Certifying the spin gap of the cation of squaric acid in the extended Hubbard model

The neutral parent is C₄H₂O₄, with the SMILES O=C1C(O)=C(O)C1=O. Its eight heavy atoms, numbered in that order, have one π orbital each, and the eight bonds are 1–2–3–4, 5–6, 7–8, 2–7, 3–5 and 5–7. The Hamiltonian is H = −t Σ hᵢⱼ + Σ εᵢnᵢ + U Σ nᵢ↑nᵢ↓ + V Σ (nᵢ − zᵢ)(nⱼ − zⱼ), where hᵢⱼ = Σσ (c†ᵢσ cⱼσ + h.c.) hops along a bond. Here t = 1, U = 6 and V = 1 on the bonds, so energies are in units of t. The site energy εᵢ is −1 on oxygens 1 and 8, −5 on oxygens 4 and 6, and 0 elsewhere. The core charge zᵢ is 2 on atoms 4 and 6, and 1 elsewhere.

For nine π electrons in this finite lattice model, E(S) is the lowest energy with total spin S. Which spin lies lowest, and by how much?

Bounds are rounded outwards (lower ones down, upper ones up). Gaps and percentages come from the rounded numbers.

The Hückel levels are −5.2499, −5.1667, −2.3344, −1.4737, −0.8795, 0.4127, 0.4639 and 2.2278, so nine free electrons leave an open shell, with one in the orbital at −0.8795. Atom by atom, the frontier orbital is (0.49, −0.06, −0.49, 0.12, −0.49, 0.12, −0.06, 0.49) at −0.8795.

S | multiplets | free electrons | E(S) ≤ (numerical eigenvector)
1/2 | 2,352 | −29.33 | −15.295
3/2 | 1,344 | −27.44 | −14.693
5/2 | 216 | −24.64 | −13.680
7/2 | 8 | −17.25 | −11.324

The trial states suggest Δ = E(3/2) − E(1/2) ≈ 0.602, but a positive lower bound on Δ needs a lower bound on E(3/2) above −15.295. We minimize ⟨H⟩ over moments for which ⟨A†B⟩ is a positive semidefinite matrix, and verify the dual solution in interval arithmetic. The sector enters as ⟨A†Z⟩ = 0 for Z = Σnᵢ − 9 and the total Sᶻ − S and S⁺, which annihilate a multiplet's top state. Moments are averaged over the symmetry (1↔8, 2↔7, 3↔5, 4↔6). Rung 0 draws A and B from 1, cᵢσ, nᵢ, nᵢ↑nᵢ↓, cᵢ↑cᵢ↓ and the spins Sᵢ, and each later rung adds a family, all together with adjoints, spin-rotated images and i ↔ j.

rung | added | moments | seconds | E(1/2) ≥ | E(3/2) ≥ | Δ ≥ | Δ ≤
0 | – | 208 and 208 | 0.2 | −20.144 | −18.637 | −3.342 | 5.451
1 | nᵢ↓cᵢ↑ on the 8 atoms | 296 and 296 | 0.3 | −17.215 | −16.449 | −1.154 | 2.522
2 | c†c and cc on all 28 pairs (the D, Q and G conditions) | 1796 and 1796 | 44 | −15.596 | −14.905 | 0.390 | 0.903
3 | Sᶻᵢcⱼ↑ + S⁻ᵢcⱼ↓ on the 8 bonds | 1998 and 1998 | 48 | −15.565 | −14.885 | 0.410 | 0.872
4 | nᵢcⱼ↑ on the 8 bonds | 2360 and 2360 | 54 | −15.500 | −14.832 | 0.463 | 0.807
5 | c†ⱼ↓cᵢ↑cᵢ↓ on the 8 bonds | 2836 and 2836 | 69 | −15.468 | −14.808 | 0.487 | 0.775
6 | Sᶻᵢcₖ↑ + S⁻ᵢcₖ↓ on the 10 pairs i, k two bonds apart | 3686 and 3686 | 109 | −15.431 | −14.790 | 0.505 | 0.738

Rung 2 is the first to prove Δ > 0, and the last bracket is 39% as wide as the expected gap. For the other spins, rung 2 without the condition on S⁺ gives E(S) ≥ −13.683 for all S ≥ 5/2. So the ground state is a doublet, and these bounds put every other spin at least 0.505 higher. Here the sectors are small enough for verified Cholesky factorizations of H − E. With the numerical eigenvectors they give −15.2954 ≤ E(1/2) ≤ −15.2953 and −14.6937 ≤ E(3/2) ≤ −14.6936, so 0.6016 ≤ Δ ≤ 0.6018. The differences of each rung's two lower bounds, 0.766, 0.691, 0.680, 0.668, 0.660 and 0.641 from rung 1 on, are only estimates. At rung 3, a rotation-invariant mixture with only ⟨S²⟩ ≥ 15/4 has 825 moments and gives E(3/2) ≥ −15.279, a loss of 0.394. Keeping Sᶻ = 3/2 but dropping the condition on S⁺ gives −14.889, a loss of 0.004.

Some uncertified moments at rung 6, beside the symmetry-averaged trial states', are:

moment | S = 1/2, optimum | S = 1/2, trial | S = 3/2, optimum | S = 3/2, trial
⟨Sᶻ₁⟩ | 0.112 | 0.087 | 0.393 | 0.404
⟨Sᶻ₂⟩ | −0.042 | −0.046 | 0.111 | 0.104
⟨Sᶻ₃⟩ | 0.118 | 0.140 | 0.160 | 0.162
⟨Sᶻ₄⟩ | 0.062 | 0.070 | 0.086 | 0.081
⟨h₁₂⟩ | 1.085 | 1.147 | 0.539 | 0.531
⟨h₂₃⟩ | 0.642 | 0.578 | 0.533 | 0.401
⟨h₂₇⟩ | 0.528 | 0.461 | 0.829 | 0.917
⟨h₃₄⟩ | 0.982 | 1.008 | 0.943 | 0.992
⟨h₃₅⟩ | 0.817 | 0.843 | 0.815 | 0.908
electrons per orbital at −2.3344 | 1.744 | 1.734 | 1.630 | 1.621
electrons per orbital at −1.4737 | 1.504 | 1.529 | 1.113 | 1.103
electrons per orbital at −0.8795 | 1.059 | 1.038 | 1.073 | 1.065
electrons per orbital at 0.4127 | 0.407 | 0.377 | 0.539 | 0.418
electrons per orbital at 0.4639 | 0.458 | 0.462 | 0.825 | 0.933

For other values of V the first rungs give these lower bounds on Δ.

V | E(1/2) ≤ | E(3/2) ≤ | difference | rung 1 | rung 2 | rung 3 | rung 4
0 | −14.892 | −14.368 | 0.524 | −0.248 | 0.361 | 0.408 | 0.424
0.75 | −15.178 | −14.599 | 0.579 | −0.904 | 0.390 | 0.416 | 0.457
1.5 | −15.573 | −14.919 | 0.654 | −1.738 | 0.373 | 0.383 | 0.464
3 | −17.548 | −16.800 | 0.748 | −4.282 | 0.161 | 0.161 | 0.242
6 | −35.979 | −29.977 | 6.002 | −1.393 | 5.939 | 5.939 | 5.945